Diffusion coefficient of an exclusion process whose hops depend on four neighbours

Each site of an infinite chain is empty (0) or holds a particle (1). Strings of adjacent sites change at these rates:
001000 ⇌ 000100: 2 both ways
001001 ⇌ 000101: 1 both ways
001010 ⇌ 000110: 1 both ways
001011 ⇌ 000111: 1 both ways
011000 ⇌ 010100: 1 both ways
011001 ⇌ 010101: 1 both ways
011010 ⇌ 010110: 1 both ways
011011 ⇌ 010111: 2 both ways
101000 ⇌ 100100: 1 both ways
101001 ⇌ 100101: 1 both ways
101010 ⇌ 100110: 1 both ways
101011 ⇌ 100111: 2 both ways
111000 ⇌ 110100: 1 both ways
111001 ⇌ 110101: 2 both ways
111010 ⇌ 110110: 2 both ways
111011 ⇌ 110111: 3 both ways
In equilibrium the sites are independent, and 0, 1 have probabilities 1/4, 3/4. Particles are conserved, so there is no gap: if nothing else is conserved, hydrodynamics predicts that a wave of small wave number k relaxes at the rate Dk². Bound the Green–Kubo coefficient D.

Bounds are rounded outwards (lower ones down, upper ones up). Percentages come from the printed bounds, and the one after “at least” is rounded down.

The density is 3/4, and the particle number's variance per site is χ = 3/16. By the Varadhan–Spohn formula, Dχ is the infimum of ΣPc(d + δG)². The sum is over the forward moves, of probability P, rate c and particle displacement d, and δG is the change in any weighted count G of local patterns. G = 0 gives Dχ ≤ (3/4096)(2) + (9/4096) + (9/4096) + (27/4096) + (9/4096) + (27/4096) + (27/4096) + (81/4096)(2) + (9/4096) + (27/4096) + (27/4096) + (81/4096)(2) + (27/4096) + (81/4096)(2) + (81/4096)(2) + (243/4096)(3) = 1581/4096, so D ≤ 527/256.

Upper bounds. Let N count a pattern, with * for any site. Scaling one count optimally removes b²/A, where b = ΣPc·d·δG and A = ΣPc·δG². For G = N(1**11) − N(11**1), the flux Pc, in units of 1/1048576, splits by (d, δG) as (1, −2): 486, (1, −1): 40284, (1, 0): 317877, (1, 1): 44874, (1, 2): 1215. The distinct gains from a pattern of up to 5 sites that contains no 0, alone or less its mirror image:
G | b | A | D ≤
N(1**11) | 189/65536 | 0.2721 | 2.059
N(1*111) | 81/65536 | 0.1638 | 2.059
N(1**11) − N(11**1) | 189/32768 | 0.08770 | 2.057
N(1*111) − N(111*1) | 81/32768 | 0.09764 | 2.059
Together, N(1**11) − N(11**1), N(1*111) − N(111*1) and N(1*11) − N(11*1) have A = [[0.087702,0.055773,−675/32768], [0.055773,0.097641,405/8192], [−675/32768,405/8192,351/4096]] and b = (189/32768, 81/32768, 0). The weights −A⁻¹b = (−0.203, 0.163, −0.143) remove b·A⁻¹b, and give D ≤ 2.055.

Lower bounds. Take other reversible rates a, of either sign, on the same moves, such that forward minus backward rates in a window equal h(window less its last site) − h(window less its first). Then ΣPa·δG = 0 for every G, and Cauchy–Schwarz gives Dχ ≥ (ΣPad)²/Σ(Pa²/c).
With each rule padded to 6 sites, take a = 2 for 001001→000101, 1 for 001010→000110, 4 for 001011→000111, 1 for 011000→010100, 3 for 011001→010101, 3 for 011010→010110, 6 for 011011→010111, 2 for 101000→100100, 4 for 101001→100101, 3 for 101010→100110, 6 for 101011→100111, 4 for 111000→110100, 6 for 111001→110101, 6 for 111010→110110, 9 for 111011→110111, and otherwise 0. Then h = 2[**1*1] + [**11*] + [**111] − 2[*1**1] + [*1*1*] − [*1*11] + [*11**] + [*111*] − 2[1**1*] + 2[1*1**] − [11*1*] + [111**], where brackets test a pattern. So Dχ ≥ (297/256)²/(3627/1024), and D ≥ 2.026.

Optimizing over all patterns, or all such rates, within a window:
sites | independent choices of a | D ≥ | D ≤ | seconds
2 | – | – | 2.059 | <0.01
3 | – | – | 2.059 | <0.01
4 | – | – | 2.059 | <0.01
5 | – | – | 2.055 | 0.01
6 | 4 | 2.029 | 2.0487 | 0.03
7 | – | – | 2.0476 | 0.2
8 | 10 | 2.036 | 2.0473 | 0.6
10 | 32 | 2.0410 | – | 1

So 2.0410 ≤ D ≤ 2.0473, a width of 0.31% of the upper bound. The uncorrelated estimate G = 0 is too high by at least 0.55%. With the same rates at other densities (a on 8 sites, G on 7):
density | bound from G = 0 | D ≥ | D ≤
1/4 | 1.372 | 1.319 | 1.342
1/2 | 1.438 | 1.370 | 1.401
9/10 | 2.604 | 2.601 | 2.603
27/28 | 2.858 | 2.857 | 2.858